The mean square charge of Ge in germane from energy bounds alone

Germane, GeH₄, is a regular tetrahedron with twofold axes x, y and z. It has Ge–H = 1.54 Å. Ĥ is the Coulomb Hamiltonian of 8 electrons (28 more are frozen) in 8 orbitals: 4a₁² 4t₂⁶ of Hartree–Fock (RHF) in cc-pVDZ, and the 4 virtual combinations closest to the STO-3G space. Its rounded integrals define a finite-basis problem, not the continuum one. Energies are in mEh, with totals counted from E(RHF) = −2077.643 Eh. The Fock levels are 4a₁ −738 (59% on Ge), 4t₂ −471 (60% on H), 5a₁ 384 (60% on H) and 5t₂ 431 (61% on Ge). Percentages are uncertified weights of orbitals on sets of like atoms and, below, of vectors in excitations i → a of the RHF determinant (only the largest are listed).

ψ is the lowest of 468 ¹A states (in D₂), and A is the mean square charge of Ge, (n − 4)², where n counts the electrons in its valence atomic orbitals. Operators are projected on these states. Atomic orbitals are the valence STO-3G functions, projected on the active orbitals and Löwdin-orthogonalized. Enclose ⟨A⟩ in ψ from the concavity of the lowest energy of Ĥ + λA, using a sharp floor under the second level and these trial states, found anew at each λ in fixed orbitals: Ritz vectors in the Hartree–Fock determinant's Krylov spaces. Bounds are rounded outwards. Widths are taken from the printed bounds; other table entries, intermediate steps and diagnostics use unrounded values.

As exceptions, the worked example's bounds on ⟨A⟩, its δ, each λ* and ratios quoted in the text come from the printed numbers. The Ritz bound U is rounded up, and Temple's L down.

The RHF value is 2.1. A's spectrum lies between A₋ = 0 and A₊ = 16. With ψ as a trial state, the lowest ¹A level of Ĥ + λ(A − 2.1) obeys E₀(λ) ≤ E₀(0) + λ(⟨A⟩ − 2.1). So ⟨A⟩ is enclosed by a Ritz bound U ≥ E₀(0) and Temple's L = E − σ²/(β − E) ≤ E₀(±λ), where E and σ are a trial state's mean energy and spread. β is the second level (at λ = 0, 87% 4t₂ → 5t₂) rounded down, and is proved by an untimed Cholesky factorization after lifting the lowest state. λ is in mEh.

Krylov 4 (4 functions) has U = −53.451. At λ = 5, L = −55.8262 − 10.813²/(526 + 55.8262) ≈ −56.028, so ⟨A⟩ ≥ 2.1 + (−56.028 + 53.451)/5 ≈ 1.58. At λ = −5, L = −51.2819 − 8.9947²/(536 + 51.2819) ≈ −51.420, so ⟨A⟩ ≤ 2.1 + (−53.451 + 51.420)/5 ≈ 1.70.
λ | E | σ | β | L | ⟨A⟩
−20 | −46.147 | 7.37 | 548 | −46.239 | ≤ 1.74
−10 | −49.331 | 8.24 | 540 | −49.446 | ≤ 1.70
−5 | −51.282 | 8.99 | 536 | −51.420 | ≤ 1.70
−2 | −52.559 | 9.51 | 533 | −52.713 | ≤ 1.74
−1 | −53.001 | 9.69 | 532 | −53.162 | ≤ 1.82
0 | −53.452 | 9.87 | 531 | −53.619 | –
1 | −53.911 | 10.1 | 530 | −54.084 | ≥ 1.46
2 | −54.378 | 10.2 | 529 | −54.558 | ≥ 1.54
5 | −55.826 | 10.8 | 526 | −56.028 | ≥ 1.58
10 | −58.392 | 11.8 | 522 | −58.633 | ≥ 1.58
20 | −64.050 | 14.0 | 512 | −64.392 | ≥ 1.55

Summed over excited states, the uncertified curvature −E₀″(0) is χ = 2×0.562²/656 (79% 4t₂ → 5t₂) + 2×0.756²/787 (67% 4a₁ → 5a₁) + 2×0.776²/1312 (63% 4t₂² → 5t₂²) + 2×1.64²/1440 (52% 4a₁ 4t₂ → 5a₁ 5t₂) + … ≈ 0.00821. If the uncertainty δ = U − L(0) = 0.168 and χ stayed constant, ±λ would give a width of 2δ/λ + χλ, which is least, 0.11, at λ* = √(0.336/0.00821) ≈ 6.4. Of the actual 0.12, rounding aside, about 42% comes from the errors of L, 38% from curvature and the rest from the error of U. Upper bounds E cannot replace L: doing so at λ = ±0.2 would claim [1.6443, 1.6459], and miss the true 1.6431.

For each trial space, trying round λ in a range set by λ*, the excitation gap and A's spread, and with the width in units of 0.460, the distance from RHF's 2.103 to the uncertified true 1.643:
trial | dimension | ms each | δ | λ* | best λ tried | lower | upper | width
RHF | 1 | <0.1 | 120 | 170 | ±50 | A₋ | 4.2 | 9.1
Krylov 2 | 2 | 0.6 | 12 | 54 | ±50 | 0.9 | 2.2 | 2.8
Krylov 4 | 4 | 1 | 0.17 | 6.4 | ±5 | 1.58 | 1.70 | 0.26
Krylov 6 | 6 | 1 | 0.0085 | 1.4 | ±2 | 1.630 | 1.656 | 0.057
Krylov 8 | 8 | 2 | 0.00049 | 0.35 | ±0.5 | 1.6400 | 1.6462 | 0.013

From Krylov 4 to Krylov 8, δ shrinks 350-fold and the width 19-fold. The RHF value, 2.10332, is first excluded by Krylov 4, and Krylov 8 proves that correlation in this space lowers ⟨A⟩ by 0.4571 to 0.4634.

Varying Ge–H, with new orbitals but λ kept near its best value above, Krylov 8 gives:
Ge–H | RHF value | β − U | δ | λ | lower | upper
1.30 Å | 2.14 | 710 | 0.00075 | ±0.5 | 1.8273 | 1.8346
1.54 Å | 2.1 | 585 | 0.00049 | ±0.5 | 1.6400 | 1.6462
1.80 Å | 2.03 | 444 | 0.0018 | ±0.5 | 1.420 | 1.432
2.10 Å | 1.91 | 287 | 0.026 | ±2 | 1.148 | 1.188
2.50 Å | 1.71 | 147 | 0.26 | ±2 | 0.72 | 1.00

So ⟨A⟩ falls at each step from 1.30 Å to 2.50 Å.